Density-matrix bounds for ClBN⁻ as the B–N bond stretches, (6e, 6o)

The model geometry is linear, with these bond lengths in Å: B–N 1.26; B–Cl 1.78. From there B–N is set to r = 1.1, 1.26, 1.5, 1.8, 2.1, 2.5 and 3.2 Å, the pieces moving rigidly. At each point H is the Coulomb Hamiltonian of 6 electrons in the 6 natural orbitals of a ¹A₁ CASSCF/def2-SVP solution, with 12 inner orbitals (8 a₁, 2 b₁, 2 b₂) kept full. This finite model is defined by its integrals in double precision, and its lower bounds say nothing about the continuum.

Orbitals at 1.26 Å (C2v labels; main atomic weights):
1 (a₁): σ(B–N); N 2p 61%, B 2s 18%
2 (b₁), 3 (b₂): π(B–N); N 2p 60%, B 2p 39%
4 (b₁), 5 (b₂): π*(B–N); B 2p 55%, N 2p 39%
6 (a₁): σ*(B–N); B 2s 52%, N 2p 18%

E(r) is H's lowest singlet eigenvalue, in millihartree (mEh) from −538.428 hartree. The correlation energy will mean its depth below the restricted Hartree–Fock solution of H that is reached from Φ, the closed-shell determinant of these orbitals with most weight in that state. How do the lower bounds hold up along this path, and do MP2 or coupled cluster fall below them?

Energy bounds are rounded outwards (lower ones down, upper ones up), and MP2, CCSD and CCSD(T) energies towards E. The bounds' gaps, and the percentages that follow, come from the printed numbers.

⟨H⟩ is linear in the one- and two-electron density matrices (the moments), so its minimum under conditions that every state obeys is a lower bound, here certified in interval arithmetic. The minimizing moments are called the optimum. With annihilators a, occupations n = a†a and their total N, ⟨B†B⟩ ≥ 0 for any linear combination B of monomials aa (D), a†a† (Q) or a†a (G). For aaa (T1) or a†aa (T2), the three-electron terms cancel in ⟨B†B + BB†⟩ ≥ 0. The moments are spin-invariant, and obey the sum rules ⟨X(N − 6)⟩ = ⟨XS_z⟩ = 0 for X = 1 or a†a.

Full CI gives the trial state Ψ (¹A₁), which is numerically exact, so the gaps below are the lower bounds' own slack.
r | natural occupations | weight of Φ | correlation energy | E ≤
1.1 Å | 1.98 1.96 1.96 0.04 0.04 0.02 | 0.95 | 91.9 | −50.254
1.26 Å | 1.98 1.94 1.94 0.06 0.06 0.03 | 0.93 | 111 | −111.027
1.5 Å | 1.95 1.91 1.91 0.09 0.09 0.05 | 0.89 | 145 | −69.708
1.8 Å | 1.90 1.84 1.84 0.16 0.16 0.10 | 0.81 | 187 | 27.24
2.1 Å | 1.80 1.73 1.73 0.27 0.27 0.20 | 0.68 | 202 | 106.56
2.5 Å | 1.57 1.47 1.47 0.53 0.53 0.44 | 0.41 | 203 | 168.38
3.2 Å | 1.19 1.12 1.12 0.88 0.88 0.81 | 0.12 | 232 | 194.59

Lower bounds, with each gap as a share of the correlation energy:
r | DQ | DQG | DQG+T1 | DQG+T1+T2
1.1 Å | −464 (450%) | −53.23 (3.2%) | −52.199 (2.1%) | −50.642 (0.42%)
1.26 Å | −639 (476%) | −115.24 (3.8%) | −113.97 (2.7%) | −111.710 (0.62%)
1.5 Å | −805 (507%) | −77.10 (5.1%) | −75.07 (3.7%) | −71.197 (1.0%)
1.8 Å | −979 (538%) | 13.32 (7.4%) | 17.30 (5.3%) | 23.83 (1.8%)
2.1 Å | −1141 (618%) | 87.24 (9.6%) | 92.89 (6.8%) | 100.01 (3.2%)
2.5 Å | −1340 (743%) | 146.6 (11%) | 152.41 (7.9%) | 158.42 (4.9%)
3.2 Å | −1598 (773%) | 182.39 (5.3%) | 186.22 (3.6%) | 187.59 (3.0%)
mean seconds | 0.07 | 0.1 | 0.2 | 0.7

Next is the DQG optimum, uncertified. An eigenvalue is the least value of a condition's mean square over B with coefficients of norm 1 (– if above −10⁻⁵).
r | DQG gap | largest difference from Ψ's occupations | T1 eigenvalue | T2 eigenvalue | gap closed by T1
1.1 Å | 2.976 | 0.0026 | −0.0022 | −0.0030 | 35%
1.26 Å | 4.213 | 0.0048 | −0.0023 | −0.0033 | 30%
1.5 Å | 7.392 | 0.011 | −0.0044 | −0.0068 | 27%
1.8 Å | 13.92 | 0.018 | −0.014 | −0.021 | 29%
2.1 Å | 19.32 | 0.011 | −0.023 | −0.035 | 29%
2.5 Å | 21.78 | 0.062 | −0.052 | −0.084 | 27%
3.2 Å | 12.20 | 0.076 | −0.065 | −0.16 | 31%

At 1.26 Å, Ψ has the leading weights |222000⟩ 0.934, |211110⟩ 0.017, |202200⟩ 0.013 (digits are occupations of that point's natural orbitals, in order). The DQG optimum violates T2, for example on orbitals 1 [σ(B–N)], 3 [π(B–N)], 4, 5 [π*(B–N)] and 6 [σ*(B–N)]. Take B₁ = a†₄↓a₅↑a₃↑ and B₂ = a†₄↓a₆↑a₁↑ (braces are anticommutators).
rounded mean of | Ψ | DQG
{B₁†, B₁} = n₃↑(1−n₄↓)n₅↑ + (1−n₃↑)n₄↓(1−n₅↑) = n₄↓ − n₃↑n₄↓ + n₃↑n₅↑ − n₄↓n₅↑ | 0.0012 | 0.0010
{B₂†, B₂} = n₁↑(1−n₄↓)n₆↑ + (1−n₁↑)n₄↓(1−n₆↑) | 0.0015 | 0.0005
{B₁†, B₂} = [(1−n₄↓) + n₄↓]a†₃↑a†₅↑a₆↑a₁↑ = a†₃↑a†₅↑a₆↑a₁↑ | 0.0008 | 0.0013
In the last column the cross term's size exceeds the Cauchy–Schwarz limit √(0.0010×0.0005) = 0.0007. For B = B₁ − B₂, ⟨B†B + BB†⟩ = 0.0010 + 0.0005 − 2×0.0013 = −0.0011, against 0.0011 in Ψ. Alone, this 2×2 block gives E ≥ −115.20, closing 0.9% of the gap.

That optimum also violates T1, for example on orbitals 2 [π(B–N)], 4 [π*(B–N)] and 6 [σ*(B–N)]. Take B₁ = a₆↓a₆↑a₂↑ and B₂ = a₄↓a₄↑a₂↑.
rounded mean of | Ψ | DQG
{B₁†, B₁} = n₂↑n₆↑n₆↓ + (1−n₂↑)(1−n₆↑)(1−n₆↓) = 1 − n₂↑ − n₆↑ − n₆↓ + n₂↑n₆↑ + n₂↑n₆↓ + n₆↑n₆↓ | 0.0266 | 0.0280
{B₂†, B₂} = n₂↑n₄↑n₄↓ + (1−n₂↑)(1−n₄↑)(1−n₄↓) | 0.0009 | −0.0002
{B₁†, B₂} = [n₂↑ + (1−n₂↑)]a†₆↑a†₆↓a₄↓a₄↑ = a†₆↑a†₆↓a₄↓a₄↑ | 0.0032 | 0.0050
The last column's −0.0002 for B₂ is already impossible, and the cross term makes it worse. For B = B₁ − 4B₂, ⟨B†B + BB†⟩ = 0.0280 − 16×0.0002 − 8×0.0050 = −0.0152, against 0.0154 in Ψ. Alone, this 2×2 block gives E ≥ −115.21, closing 0.7% of the gap.

At 2.5 Å, where the DQG gap is largest in mEh, Ψ has the leading weights |222000⟩ 0.413, |211110⟩ 0.082, |202200⟩ 0.079. The DQG optimum violates T1, for example on orbitals 1 [σ(B–N)], 5 [π*(B–N)] and 6 [σ*(B–N)]. Take B₁ = a₅↓a₅↑a₁↑ and B₂ = a₆↓a₆↑a₁↑.
rounded mean of | Ψ | DQG
{B₁†, B₁} = n₁↑n₅↑n₅↓ + (1−n₁↑)(1−n₅↑)(1−n₅↓) = 1 − n₁↑ − n₅↑ − n₅↓ + n₁↑n₅↑ + n₁↑n₅↓ + n₅↑n₅↓ | 0.208 | 0.153
{B₂†, B₂} = n₁↑n₆↑n₆↓ + (1−n₁↑)(1−n₆↑)(1−n₆↓) | 0.008 | −0.002
{B₁†, B₂} = [n₁↑ + (1−n₁↑)]a†₅↑a†₅↓a₆↓a₆↑ = a†₅↑a†₅↓a₆↓a₆↑ | 0.024 | 0.058
The last column's −0.002 for B₂ is already impossible, and the cross term makes it worse. For B = B₁ − 2B₂, ⟨B†B + BB†⟩ = 0.153 − 4×0.002 − 4×0.058 = −0.087, against 0.144 in Ψ. Alone, this 2×2 block gives E ≥ 146.9, closing 1.4% of the gap.

That optimum also violates T2, for example on orbitals 4, 5 [π*(B–N)] and 6 [σ*(B–N)]. Take B₁ = a†₅↓a₆↑a₄↑ and B₂ = a†₆↓a₅↑a₄↑.
rounded mean of | Ψ | DQG
{B₁†, B₁} = n₄↑(1−n₅↓)n₆↑ + (1−n₄↑)n₅↓(1−n₆↑) = n₅↓ − n₄↑n₅↓ + n₄↑n₆↑ − n₅↓n₆↑ | 0.107 | 0.109
{B₂†, B₂} = n₄↑n₅↑(1−n₆↓) + (1−n₄↑)(1−n₅↑)n₆↓ | 0.067 | 0.001
{B₁†, B₂} = −[n₄↑ + (1−n₄↑)]a†₆↑a†₆↓a₅↓a₅↑ = −a†₆↑a†₆↓a₅↓a₅↑ | −0.024 | −0.058
In the last column the cross term's size exceeds the Cauchy–Schwarz limit √(0.109×0.001) = 0.010. For B = B₁ + 2B₂, ⟨B†B + BB†⟩ = 0.109 + 4×0.001 − 4×0.058 = −0.119, against 0.279 in Ψ. Alone, this 2×2 block gains next to nothing.

At 3.2 Å, Ψ has the leading weights |222000⟩ 0.123, |211110⟩ 0.104, |112101⟩ 0.091. The DQG optimum violates T2, for example on orbitals 1 [σ(B–N)], 2, 3 [π(B–N)], 5 [π*(B–N)] and 6 [σ*(B–N)]. Take B₁ = a†₃↓a₆↑a₂↑ and B₂ = a†₅↓a₂↑a₁↑.
rounded mean of | Ψ | DQG
{B₁†, B₁} = n₂↑(1−n₃↓)n₆↑ + (1−n₂↑)n₃↓(1−n₆↑) = n₃↓ − n₂↑n₃↓ + n₂↑n₆↑ − n₃↓n₆↑ | 0.169 | 0.271
{B₂†, B₂} = n₁↑n₂↑(1−n₅↓) + (1−n₁↑)(1−n₂↑)n₅↓ | 0.200 | 0.025
{B₁†, B₂} = −[n₂↑ + (1−n₂↑)]a†₅↓a†₆↑a₃↓a₁↑ = −a†₅↓a†₆↑a₃↓a₁↑ | 0.118 | 0.146
In the last column the cross term's size exceeds the Cauchy–Schwarz limit √(0.271×0.025) = 0.082. For B = B₁ − 2B₂, ⟨B†B + BB†⟩ = 0.271 + 4×0.025 − 4×0.146 = −0.213, against 0.497 in Ψ. Alone, this 2×2 block, the better of two tried, gives E ≥ 182.46, closing 0.6% of the gap.

MP2, CCSD (iterated from the CISD amplitudes) and CCSD(T) are floating-point values for the same H, on the restricted Hartree–Fock solution that Φ relaxes to. A value below a lower bound is marked with the first rung that shows it. A ? means that the printed bounds do not decide. Unmarked values lie above E.
r | HOMO–LUMO gap (hartree) | MP2 | CCSD | CCSD(T)
1.1 Å | 0.92 | −43.6 | −49.58 | −49.62
1.26 Å | 0.77 | −106.7 | −109.76 | −109.77
1.5 Å | 0.60 | −73.3 < DQG+T1+T2 | −66.6 | −66.8
1.8 Å | 0.46 | 22.0 < DQG+T1+T2 | 35.7 | 31.4
2.1 Å | 0.38 | 173.3 | 125.3 | 103.3 ?
2.5 Å | 0.29 | 291.9 | 212.3 | 169.15
3.2 Å | 0.19 | 359.2 | 260.8 | 238.1
MP2 is below this H's exact energy at 1.5 Å and 1.8 Å, at 1.5 Å by at least −71.197 − (−73.3) = 2.103 mEh (1.5% of the correlation energy).

One point's lower bound and another's upper bound enclose E(3.2 Å) − E(1.26 Å), which the trial energies put at 305.617.
conditions | at least | at most | width over that
DQG | 182.39 − (−111.027) = 293.417 | 194.59 − (−115.24) = 309.83 | 5.4%
DQG+T1 | 186.22 − (−111.027) = 297.247 | 194.59 − (−113.97) = 308.56 | 3.7%
DQG+T1+T2 | 187.59 − (−111.027) = 298.617 | 194.59 − (−111.710) = 306.3 | 2.5%
DQG proves that 1.26 Å is the lowest of these points in this orbital space, whereas DQ cannot rule out 1.1 Å, 1.5 Å, 1.8 Å, 2.1 Å, 2.5 Å or 3.2 Å.